³⁷Ar in the d5/2–s1/2–d3/2 shell model with a quadrupole force, spin 11/2

³⁷Ar is modelled as ten protons and eleven neutrons outside an inert ¹⁶O core, in the finite basis of the orbits 0d5/2, 1s1/2 and 0d3/2 at ε = 0, 0.9 and 5.1 MeV. They interact only through the force −0.2 MeV·(r₁r₂/b²)² P₂(cos θ₁₂) between distinct nucleons, for oscillator orbitals of length b. Bound E, the lowest of the 6 levels with spin I = 11/2.

Bounds are rounded outwards (lower ones down, upper ones up). Gaps come from the printed numbers.

Diagonal elements of the interaction V, in MeV:
d5/2–d5/2, J = 0…5: −0.56, −0.37, −0.06, 0.23, 0.28, −0.20
d5/2–s1/2, J = 2, 3: 0.08, −0.40 (T = 0) and −0.08, 0.40 (T = 1)
d5/2–d3/2, J = 1…4: −0.43, 0.15, 0.22, −0.20 (T = 0) and −0.35, −0.04, 0.40, −0.08 (T = 1)
s1/2–s1/2, J = 0, 1: 0, 0
s1/2–d3/2, J = 1, 2: −0.40, −0.08 (T = 0) and 0.40, 0.08 (T = 1)
d3/2–d3/2, J = 0…3: −0.49, −0.10, 0.29, −0.10
Between J = 0 pairs in d5/2, s1/2, d3/2, V ≈ [−0.56, −0.69, −0.17; −0.69, 0, −0.57; −0.17, −0.57, −0.49].

Average over all determinants of protons (d5/2)⁶ (s1/2)² (d3/2)², neutrons (d5/2)⁶ (s1/2)² (d3/2)³. Pair counts times means of the unrounded V, isospin 0 then 1, are 21·(−0.080) + 45·0.112 for d5/2–d5/2, 12·(−0.200) + 36·0.200 for d5/2–s1/2, 15·(−0.035) + 45·0.035 for d5/2–d3/2, 5·(−0.200) + 15·0.200 for s1/2–d3/2 and 3.75·(−0.098) + 6.25·0.163 for d3/2–d3/2, with a mean of 0 for the other 6 pairs. With Σε = 29.1, this centroid, taken without regard to spin, is 40.96.

H is the sum over 210 pairs of V + (ε₁ + ε₂)/20, whose lowest eigenvalues, with their (J, T), are at least −1.181 (0, 1), −1.159 (1, 0), −0.863 (3, 0) and −0.782 (2, 1). So E ≥ 210·(−1.181) ≥ −248.01. By Sasaki's bound one pair state holds at most (21 − 1)/2 = 10 pairs, so filling the multiplets gives E ≥ 30·(−1.181) + 30·(−1.159) + 70·(−0.863) + 80·(−0.782) ≥ −193.17.

Minimizing ⟨H⟩ over two-body density matrices that obey necessary conditions gives a lower bound. Coupled to good angular momentum, the matrix has 63 entries, with ⟨I²⟩ = 143/4 (which fixes the spin only on average) and ⟨T²⟩ ≥ 3/4. D, Q and G require ⟨O†O⟩ ≥ 0 for O = aa, a†a† and a†a, and T1 and T2 require ⟨O†O + OO†⟩ ≥ 0 for a†a†a† and a†a†a, in blocks labelled by the rank and isospin of O. Where a row's optimum clearly violates a block not yet imposed, one is named.
conditions | blocks, largest size | E ≥ | gap | violated eigenvalue | time
D | 10, 5 | −155.5630 | 15352% | G(1, 0): −39 | 30 ms
DQ | 20, 5 | 45.3763 | 13% | G(0, 1): −0.086 | 30 ms
DG | 22, 8 | 40.7407 | 367% | Q(1, 0): −0.15 | 50 ms
DQG | 32, 8 | 45.5479 | 0.13% | – | 70 ms
+T1 | 45, 22 | 45.5479 | 0.13% | – | 0.2 s
+T2 | 60, 66 | 45.5487 | 0.069% | – | 1 s
From above, diagonalization (8 states, 30 ms) gives 45.5496. So 45.5487 ≤ E ≤ 45.5496 MeV, with the lower bound from the +T2 row, whose own certificate isn't printed. Gaps to that upper bound are shares of 1.31 MeV, the depth of V's lowest eigenvalue.

The orbits' occupations (uncertified), and the number of pairs in the fullest J = 0 isotriplet:
optimum | d5/2 | s1/2 | d3/2 | pairs
DQ | 11.03 | 4.00 | 5.97 | 3.00
DQG | 10.99 | 4.00 | 6.01 | 3.00
+T1 | 10.99 | 4.00 | 6.01 | 3.00
+T2 | 10.99 | 4.00 | 6.01 | 3.00
diagonalization | 10.99 | 4.00 | 6.01 | 3.00

The lowest level of each of these spins, with the same H, has these two lower bounds and upper bound:
I | DQG | +T2 | E ≤
1/2 | 39.65 | 39.68 | 40.72
3/2 | 39.71 | 39.79 | 39.94
5/2 | 40.05 | 40.23 | 41.02
7/2 | 40.96 | 40.97 | 41.00
9/2 | 43.00 | 43.01 | 45.93
11/2 | 45.54 | 45.54 | 45.55
13/2 | 50.55 | 50.55 | 50.56
These figures can't order I = 1/2 against I = 3/2. Above the I = 3/2 level, I = 7/2 lies at 1.03 to 1.21, I = 5/2 lies at 0.29 to 1.23 and I = 11/2 lies at 5.60 to 5.76 MeV, and I = 9/2 and 13/2 lie above it too.